The curvature of the energy in N for hard-core bosons on a graph of six sites and ten bonds

The bonds ⟨ij⟩ are 1–2, 1–3, 1–4, 2–5, 2–6, 3–4, 3–5, 3–6, 4–5, 4–6. N bosons, at most one to a site, have H = Σ [V nᵢnⱼ − t(bᵢ†bⱼ + bⱼ†bᵢ)]. With E(N) the lowest eigenvalue, is G = E(N + 1) + E(N − 1) − 2E(N) positive?
  (a) N = 3; t = 2; V = 1
  (b) N = 3; t = 3; V = 4

Bounds are rounded outwards (lower ones down, upper ones up). Percentages come from the rounded numbers as printed.

(a) Take N = 2. No off-diagonal element is positive, so by Perron–Frobenius some ground state is nonnegative and has every symmetry. Up to the site permutations (1 5 6), (1 5) and (3 4), the amplitudes (with their weights) are ψ₁ on 110000 (3), ψ₂ on 101000 (6), ψ₃ on 100010 (3), ψ₄ on 011000 (2), ψ₅ on 001100 (1). The weight w counts the configurations that share an amplitude. H is symmetric for the squared norm Σ wψ², and ⟨H⟩ = Σ wψ(Hψ)/Σ wψ². On the amplitudes, H acts as
  (Hψ)₁ = ψ₁ − 4ψ₃ − 4ψ₄
  (Hψ)₂ = −ψ₂ − 4ψ₃ − 2ψ₄ − 2ψ₅
  (Hψ)₃ = −4ψ₁ − 8ψ₂
  (Hψ)₄ = −6ψ₁ − 6ψ₂ − 2ψ₄
  (Hψ)₅ = −12ψ₂ + ψ₅
For any positive ψ, the lowest level is a weighted average of the entry-by-entry ratios Hψ/ψ, as the overlap of ψ with that nonnegative ground state shows. So the least ratio is a lower bound (Barta), while ⟨H⟩ is an upper bound. ψ = (15, 17, 19, 23, 18) gives Hψ = (−153, −175, −196, −238, −186), with ratios of about −10.2, −10.29, −10.32, −10.35, −10.33. The least gives E(2) ≥ −238/23 ≥ −10.3479, and ⟨H⟩ = (−6885 − 17850 − 11172 − 10948 − 3348)/(675 + 1734 + 1083 + 1058 + 324) ≤ −10.3001.

Take N = 3. The amplitudes (with their weights) are ψ₁ on 111000 (6), ψ₂ on 110010 (3), ψ₃ on 101100 (3), ψ₄ on 101010 (6), ψ₅ on 100011 (1), ψ₆ on 011100 (1). Now
  (Hψ)₁ = −4ψ₂ − 4ψ₄ − 2ψ₆
  (Hψ)₂ = −8ψ₁ + 2ψ₂ − 2ψ₅
  (Hψ)₃ = 3ψ₃ − 8ψ₄ − 2ψ₆
  (Hψ)₄ = −4ψ₁ − 4ψ₃ − 2ψ₅
  (Hψ)₅ = −6ψ₂ − 12ψ₄
  (Hψ)₆ = −12ψ₁ − 6ψ₃ + ψ₆
ψ = (21, 19, 17, 21, 35, 31) gives Hψ = (−222, −200, −179, −222, −366, −323), with ratios of about −10.57, −10.53, −10.53, −10.57, −10.46, −10.42. The least gives E(3) ≥ −74/7 ≥ −10.5715, and ⟨H⟩ = (−27972 − 11400 − 9129 − 27972 − 12810 − 10013)/(2646 + 1083 + 867 + 2646 + 1225 + 961) ≤ −10.5320.

Take N = 4. The amplitudes (with their weights) are ψ₁ on 111100 (3), ψ₂ on 111010 (6), ψ₃ on 110011 (1), ψ₄ on 101110 (3), ψ₅ on 101011 (2). Now
  (Hψ)₁ = 4ψ₁ − 8ψ₂ − 4ψ₄
  (Hψ)₂ = −4ψ₁ + 2ψ₂ − 2ψ₃ − 2ψ₅
  (Hψ)₃ = −12ψ₂ + 3ψ₃
  (Hψ)₄ = −4ψ₁ + 5ψ₄ − 4ψ₅
  (Hψ)₅ = −6ψ₂ − 6ψ₄ + ψ₅
ψ = (22, 22, 27, 17, 29) gives Hψ = (−156, −156, −183, −119, −205), with ratios of about −7.09, −7.09, −6.78, −7, −7.07. The least gives E(4) ≥ −78/11 ≥ −7.0910, and ⟨H⟩ = (−10296 − 20592 − 4941 − 6069 − 11890)/(1452 + 2904 + 729 + 867 + 1682) ≤ −7.0458.

Hence G ≥ −7.091 − 10.3479 − 2·(−10.532) = 3.6251 and G ≤ −7.0458 − 10.3001 − 2·(−10.5715) = 3.7971, a range of 4.6% of the uncertified numerical value 3.718. So G > 0, and at any chemical potential μ strictly between −0.1841 and 3.441, E − μN is lower at N = 3 than at 2 or 4.

(b) Take N = 2. Up to the site permutations (1 5 6), (1 5) and (3 4), the amplitudes (with their weights) are ψ₁ on 110000 (3), ψ₂ on 101000 (6), ψ₃ on 100010 (3), ψ₄ on 011000 (2), ψ₅ on 001100 (1). Now
  (Hψ)₁ = 4ψ₁ − 6ψ₃ − 6ψ₄
  (Hψ)₂ = ψ₂ − 6ψ₃ − 3ψ₄ − 3ψ₅
  (Hψ)₃ = −6ψ₁ − 12ψ₂
  (Hψ)₄ = −9ψ₁ − 9ψ₂ − 3ψ₄
  (Hψ)₅ = −18ψ₂ + 4ψ₅
ψ = (15, 16, 20, 25, 16) gives Hψ = (−210, −227, −282, −354, −224), with ratios of about −14, −14.19, −14.1, −14.16, −14. The least gives E(2) ≥ −227/16 = −14.1875, and ⟨H⟩ = (−9450 − 21792 − 16920 − 17700 − 3584)/(675 + 1536 + 1200 + 1250 + 256) ≤ −14.1236.

Take N = 3. The amplitudes (with their weights) are ψ₁ on 111000 (6), ψ₂ on 110010 (3), ψ₃ on 101100 (3), ψ₄ on 101010 (6), ψ₅ on 100011 (1), ψ₆ on 011100 (1). Now
  (Hψ)₁ = 5ψ₁ − 6ψ₂ − 6ψ₄ − 3ψ₆
  (Hψ)₂ = −12ψ₁ + 8ψ₂ − 3ψ₅
  (Hψ)₃ = 12ψ₃ − 12ψ₄ − 3ψ₆
  (Hψ)₄ = −6ψ₁ − 6ψ₃ + 5ψ₄ − 3ψ₅
  (Hψ)₅ = −9ψ₂ − 18ψ₄
  (Hψ)₆ = −18ψ₁ − 9ψ₃ + 4ψ₆
ψ = (17, 16, 12, 17, 38, 26) gives Hψ = (−191, −190, −138, −203, −450, −310), with ratios of about −11.24, −11.875, −11.5, −11.94, −11.84, −11.92. The least gives E(3) ≥ −203/17 ≥ −11.9412, and ⟨H⟩ = (−19482 − 9120 − 4968 − 20706 − 17100 − 8060)/(1734 + 768 + 432 + 1734 + 1444 + 676) ≤ −11.7024.

Take N = 4. The amplitudes (with their weights) are ψ₁ on 111100 (3), ψ₂ on 111010 (6), ψ₃ on 110011 (1), ψ₄ on 101110 (3), ψ₅ on 101011 (2). Now
  (Hψ)₁ = 16ψ₁ − 12ψ₂ − 6ψ₄
  (Hψ)₂ = −6ψ₁ + 13ψ₂ − 3ψ₃ − 3ψ₅
  (Hψ)₃ = −18ψ₂ + 12ψ₃
  (Hψ)₄ = −6ψ₁ + 20ψ₄ − 6ψ₅
  (Hψ)₅ = −9ψ₂ − 9ψ₄ + 9ψ₅
ψ = (15, 16, 22, 11, 24) gives Hψ = (−18, −20, −24, −14, −27), with ratios of about −1.2, −1.25, −1.09, −1.27, −1.125. The least gives E(4) ≥ −14/11 ≥ −1.2728, and ⟨H⟩ = (−810 − 1920 − 528 − 462 − 1296)/(675 + 1536 + 484 + 363 + 1152) = −2508/2105 ≤ −1.1914.

Hence G ≥ −1.2728 − 14.1875 − 2·(−11.7024) = 7.9445 and G ≤ −1.1914 − 14.1236 − 2·(−11.9412) = 8.5674, a range of 7.7% of the numerical value 8.098. So G > 0, and at any chemical potential μ strictly between 2.4851 and 10.4296, E − μN is lower at N = 3 than at 2 or 4.